The ground-state spin of spins 1/2 on a polyhedron of 7 triangles, 3 quadrilaterals and 3 pentagons

All 13 sites have spin s = 1/2. H = Σ J Sᵢ·Sⱼ over 24 bonds:
J = 2 on 1–2, 1–9, 2–3, 3–4, 4–5, 5–13, 7–8, 7–13, 8–9
J = 1 on 1–6, 2–6, 3–10, 3–12, 4–6, 5–6, 6–7, 6–8, 9–10, 9–11, 10–11, 10–12, 11–12, 11–13, 12–13
Without diagonalizing, which total spin from 1/2 to 13/2 has the least energy E(S)? M is the total Sᶻ.

Bounds are rounded outwards (lower ones down, upper ones up). Differences and the percentage come from the printed bounds.

Lieb–Mattis fails on the loop 1–2–6–1, with its 3 antiferromagnetic bonds. A best collinear state turns 3, 5, 6, 7, 9, 11 down and frustrates 1–2, 5–6, 6–7, 9–11, 10–12, 12–13, for an energy −8.25 + 2×1.75 = −4.75 and |M| = 1/2. A matrix-product state certifies E(1/2) ≤ −9.5442. Any sector with a lower bound above that is out.

Split H − 4.5M into solvable pieces, whose minima add up to a lower bound. S(A) sums the spins on the sites A, and a ⊗ b → c gives the sizes of two spins and of their sum. M′ is a piece's own M:
  S₁·S₂ − M′ is least at 1/2 ⊗ 1/2 → 0: −0.75 − 1×0 = −0.75; likewise S₄·S₅ and S₇·S₈
  S₁·S₉ − M′ is least at 1/2 ⊗ 1/2 → 0: −0.75 − 1×0 = −0.75; likewise S₂·S₃, S₃·S₄, S₅·S₁₃, S₇·S₁₃ and S₈·S₉
  S₃·S(2,4) − M′ is least at 1/2 ⊗ 1 → 1/2: −1 − 1×(1/2) = −1.5; likewise S₉·S(1,8) and S₁₃·S(5,7)
  0.5 S(1,2,6)² − 1.5M′ is least at spin 1/2: 0.5×0.75 − 1.5×(1/2) = −0.375; likewise S(4,5,6)² and S(6,7,8)²
  0.5 S(3,10,12)² − 1.5M′ is least at spin 1/2: 0.5×0.75 − 1.5×(1/2) = −0.375; likewise S(9,10,11)² and S(11,12,13)²
Bonds in several pieces get their full J: 2×1 = 2 on 1–2, 1–9 (and bonds equivalent by symmetry). The pieces' fields total 1.5 + 3×1 = 4.5 on 1…5, 7, 8, 9, 13; 3×1.5 = 4.5 on 6; 2×1.5 = 3 on 10, 11, 12. The field missing on single spins costs at most 3×1.5×(1/2) = 2.25. Subtract the squares' s(s+1) terms, 6.75. The sum is −3×0.75 − 6×0.75 − 3×1.5 − 3×0.375 − 3×0.375 − 2.25 − 6.75 = −22.5, so at M = S, E(S) ≥ −22.5 + 4.5S. That reaches −9.5442 at S ≈ 2.88, and excludes S ≥ 7/2.

A moment bound minimizes ⟨H⟩ requiring only ⟨O†O⟩ ≥ 0 for spin polynomials O of a given degree (at degree 3, scalars and vectors on connected sites), and that S² acts as S(S+1) in the moments used. Optimality adds two facts about a sector's lowest state: ⟨[H, Sᵢ·Sⱼ×Sₖ]⟩ = 0, and ⟨[O, [H, O]]⟩ ≥ 0 for O = Σ c Sᵢ·Sⱼ. Certified bounds on E(S) (costs are for S = 1/2), with a dash where one wasn't run:
S | multiplets | degree 1 (17 moments, <0.1 s) ≥ | degree 2 (397, 0.4 s) ≥ | + optimality (397, 0.7 s) ≥ | + degree 3 (1958, 5 s) ≥ | trial ≤
1/2 | 429 | −16.5535 | −9.8954 | −9.8412 | −9.6282 | −9.5442
3/2 | 572 | −15.8337 | −9.1452 | −9.0584 | −8.8446 | −8.6419
5/2 | 429 | −14.5166 | −7.6104 | – | – | –
The spins not listed are already excluded.

Degree 1 removes none; degree 2 removes S = 3/2 and 5/2. E(1/2) is enclosed to 0.084 (0.88% of 9.5442). So the ground state has S = 1/2, as the collinear state suggests. The lowest level of another spin lies between −8.8446 + 9.5442 = 0.6996 and −8.6419 + 9.6282 = 0.9863 higher. In H − hM, no higher spin crosses before h = 0.6996.

Uncertified, symmetrized ⟨Sᵢ·Sⱼ⟩ at S = 1/2 in the last relaxation (trial state in brackets), for one bond of each symmetry class: −0.41 (−0.44) on 1–2, −0.10 (−0.08) on 1–6, −0.41 (−0.39) on 1–9, −0.16 (−0.16) on 3–10, −0.24 (−0.24) on 10–11.